Be₂⁷⁺ at a bond length of 10, lowest δg state: a short moment bootstrap, with its complete proof

An electron moves around two fixed nuclei on the z axis: A, of charge 4, at z = −5, and B, of charge 4, at z = 5. Its distances are a from A and b from B. E is the lowest level with angular momentum 2 about the z axis. In atomic units, without the constant Coulomb energy between A and B,
  H = −∇²/2 + V, with V = −4/a − 4/b.
A large variational calculation gives a computed E, which guides the searches but is not used in the proofs. The task is to bound E from both sides without a basis set, by a proof that can be checked by hand.

The configurations are |a − b| ≤ 10 ≤ a + b. Let c = (a² + b² − 100)/(2ab), the cosine of the angle between the directions to A and B. The lowest state is unique and has no nodes beyond those that its symmetry forces, so it is χ times a function of a and b that is symmetric in a and b, where χ = (x + iy)². As ∇²χ = 0, ∇²(χf) = χΔf, where Δf = ∇²f + 2∇χ·∇f/χ. Then
  |∇a|² = 1, |∇b|² = 1, ∇a·∇b = c, Δa = 6/a, Δb = 6/b.

Let ψ be the lowest state, ⟨X⟩ the mean of X with weight |ψ|², and g = ∇ ln(ψ/χ). For any function f, ⟨f(H − E)⟩ = 0, which after integrating by parts reads
  ⟨f|g|²/2 + f(V − E) − Δf/4⟩ = 0.
For any vector field Y, integrating by parts gives
  ⟨Y·g + div Y/2⟩ = 0,
where div includes the weight |χ|², so that div(h∇v) = ∇h·∇v + hΔv. Here Y and ∇f must stay bounded near the charges, have no jumps, and grow at most like a power, so that no boundary term is left. The bootstrap keeps a few of these identities, forgets that they come from a wave function, and allows any probability distribution of the configuration and of g that satisfies them. The bound is the lowest energy of any allowed distribution. An identity that this distribution already satisfies can't improve it alone. One that it violates may not either, if other distributions tie with it. To prove a bound, add the identities with multipliers, so that f and Y become sums. Completing the square in g gives
  ⟨f(V − E) − Δf/4 + div Y/2 − |Y|²/(2f)⟩ ≤ 0, provided that f ≥ 0.
So if the function in these brackets is nowhere negative with E₀ in place of E, then (E − E₀)⟨f⟩ ≥ 0, and E ≥ E₀. “Proved” means that this was verified rigorously for all configurations by Bernstein subdivision. Proved bounds are rounded outwards, the window comes from the printed bounds, and its percentage is rounded up. Limits are for ε → 0⁺, and a vanishing probability can still add to a mean that is large there. The distributions are rounded, so they meet even the kept identities only to within about 3% of their terms.

Each round scans a list of 8 simple identities for single additions, taking each f with its matching Y. It also looks for groups, by adding all the identities up to some degree and, if they gain, dropping the least useful in turn. It sets aside additions that gain too little, are numerically doubtful, or would make more than 8 identities in all. Of the rest it keeps the one with the largest estimate of ln(old gap/new gap)/(n + 1), even if another has a better bound. Here n is the number of identities added, and the gap is to the computed E. Any other additions shown are picked afterwards, and only if their bounds are worse and don't nearly tie. The tests on the distributions also come afterwards, and play no part in the choice.

Start with (1) and (2):
  (1) f = 1: ⟨|g|²⟩/2 − 4⟨1/a⟩ − 4⟨1/b⟩ − E = 0.
  (2) Y = ∇a + ∇b: ⟨∇a·g⟩ + ⟨∇b·g⟩ + 3⟨1/a⟩ + 3⟨1/b⟩ = 0.
With f = 1 and Y = 1.34∇a + 1.34∇b, E ≥ −3.6 is proved.
The allowed distribution with the lowest energy is about this one (computed), which no wave function has:
  probability 1 at a = 12, b = 2 (on the axis, on the side of B), with g = −1.34∇a − 1.34∇b
  probability 1.2ε at a = 10 + ε, b = ε (at B), with g = −1.34∇a − 1.34∇b

Round 1. Some of the candidate identities, tested on this distribution with E = −3.6:
  (3) f = a + b: ⟨(a + b)|g|²⟩/2 − 3⟨1/a⟩/2 − 3⟨1/b⟩/2 − 8 − 4⟨a/b⟩ − 4⟨b/a⟩ − E⟨a + b⟩ = 0.
    Here the left side is 50.3 − 0.1 − 2.6 − 8.0 − 72.0 − 0.7 + 50.4 ≈ 17.3.
  (4) Y = a∇b + b∇a: ⟨b∇a·g⟩ + ⟨a∇b·g⟩ + 3⟨a/b⟩ + 3⟨b/a⟩ + ⟨c⟩ = 0.
    Here the left side is −5.4 − 32.2 + 54.0 + 0.5 + 1.0 ≈ 17.9.
  (5) Y = a∇a + b∇b: ⟨a∇a·g⟩ + ⟨b∇b·g⟩ + 7 = 0.
    Here the left side is −32.2 − 5.4 + 7.0 ≈ −30.6.
  (6) f = ab: ⟨ab|g|²⟩/2 − 3⟨a/b⟩/2 − 3⟨b/a⟩/2 − 4⟨a⟩ − 4⟨b⟩ − ⟨c⟩/2 − E⟨ab⟩ = 0.
    Here the left side is 86.2 − 27.0 − 0.3 − 48.0 − 8.0 − 0.5 + 86.4 ≈ 88.8.
  (7) Y = ab∇a + ab∇b: ⟨ab∇a·g⟩ + ⟨ab∇b·g⟩ + ⟨a(7 + c)⟩/2 + ⟨b(7 + c)⟩/2 = 0.
    Here the left side is −64.3 − 64.3 + 48.0 + 8.0 ≈ −72.6.
Adding identities to those kept so far would give (computed):
  (3), (4) and (5): E ≥ −1.34
  (6) and (7): no gain (meaning under about 1% of what is left to gain)
Keep (3), (4) and (5). The optimum is near f = 1 + 0.0561a + 0.0561b and Y = (0.686 − 0.0792a + 0.171b)∇a + (0.686 + 0.171a − 0.0792b)∇b.
One more round was tried, but did not end in a better proved bound. The best bound proved along the way, by Bernstein subdivision, is E ≥ −1.343, with f = 1 + 0.055a + 0.055b and Y = (0.69 − 0.08a + 0.17b)∇a + (0.69 + 0.17a − 0.08b)∇b.

No short proof is found for E₀ = −1.35 or −1.36, so settle for E₀ = −1.4. Try larger and larger scales for the multipliers, rounding them to whole numbers one at a time and optimizing the rest again. The shortest proof found has f = 14 and Y = (10 − a + b)∇a + (10 + a − b)∇b. Then
  Δf = 0
  div Y = 60/a + 60/b − 14 + 6a/b + 6b/a + 2c
  |Y|² = (10 − a + b)² + (10 + a − b)² + 2c(10 + a − b)(10 − a + b)
  U = f(V − E₀) − Δf/4 + div Y/2 = −26/a − 26/b + 12.6 + 3a/b + 3b/a + c
No term of f is negative, so it remains to show that 2fU ≥ |Y|². Multiply by D = 5ab, which is positive:
  2DU = −500 − 260a − 260b + 35a² + 126ab + 35b²
  D|Y|² = −50000 + 1000a² + 1000b² − 5a⁴ + 20a³b − 30a²b² + 20ab³ − 5b⁴
  N = D(2fU − |Y|²) = 43000 − 3640a − 3640b − 510a² + 1764ab − 510b² + 5a⁴ − 20a³b + 30a²b² − 20ab³ + 5b⁴
Using the symmetry, put a = 5 + 5v + w and b = 5 − 5v + w, with 0 ≤ v ≤ 1 and w ≥ 0. Then
  N = 25200 + 160w − 69600v² + 744w² + 50000v⁴
Rounding each coefficient down gives N ≥ 20Q, where
  Q = 1250 + 8w − 3500v² + 37w² + 2500v⁴ = 50(5 − 7v²)² + 8w + 37w² + 50v⁴
In the final forms, every term is a product of squares and of factors that are nonnegative in the allowed ranges, so N ≥ 0 everywhere, and E ≥ −1.4.

For an upper bound, try ψ = χP exp(−S), with S = α(a + b) and P a polynomial. With the parameters optimized (computed), a constant polynomial gives −1.055. Add up to three more terms, one at a time, for as long as each closes at least 5% of the gap to the computed E and leaves the working short.
For the first of them, eight candidates are tried. The best, and a few of those that do clearly worse, would give:
  (a − b)²: −1.204
  (a − b)⁴: −1.273
  a⁴ + b⁴: −1.175
  a² + b²: −1.105
  a³ + b³: −1.146
Keep (a − b)⁴.
The other seven are tried for the next term, and are listed in the same way:
  (a − b)²: −1.274
  a² + b²: −1.273
  a³ + b³: −1.273
  ab: −1.273
Keep (a − b)².
The other six are tried for the next term. The best, a⁴ + b⁴, would give −1.274, which gains too little, so it is not kept.

Take S = 7(a + b)/10 and P = 121 + (a − b)⁴ − 4(a − b)². By the variational principle E ≤ ⟨WP² + |∇P|²/2⟩/⟨P²⟩, where ⟨X⟩ is now the mean of X with weight |χ|² exp(−2S). Here
  W = V + ΔS/2 − |∇S|²/2 = −19/(10a) − 19/(10b) − 49(1 + c)/100
  P² = 14641 − 968a² + 1936ab − 968b² + 258a⁴ − 1032a³b + 1548a²b² − 1032ab³ + 258b⁴ − 8a⁶ + 48a⁵b − 120a⁴b² + 160a³b³ − 120a²b⁴ + 48ab⁵ − 8b⁶ + a⁸ − 8a⁷b + 28a⁶b² − 56a⁵b³ + 70a⁴b⁴ − 56a³b⁵ + 28a²b⁶ − 8ab⁷ + b⁸
  |∇P|²/2 = 8(10 + a − b)(10 − a + b)(2 − a² + 2ab − b²)²(a − b)²/(ab)
Put a = 5(λ + μ) and b = 5(λ − μ). The volume element times |χ|² is proportional to (1 − μ²)²(λ² − 1)²(λ² − μ²), with μ from −1 to 1 and λ from 1 to ∞. Every integrand is then a polynomial times exp(−kλ), and the integrals Aₙ of λⁿ exp(−kλ) obey Aₙ = A₀ + nAₙ₋₁/k.
With the exact means, ⟨P²⟩ ≈ 754680 and ⟨WP² + |∇P|²/2⟩ ≈ −961350, which proves E ≤ −1.273.

Together, −1.4 ≤ E ≤ −1.273, a window of 0.127. The continuum for this symmetry starts at 0, so the state is bound, and the window is at most 10% of its binding energy.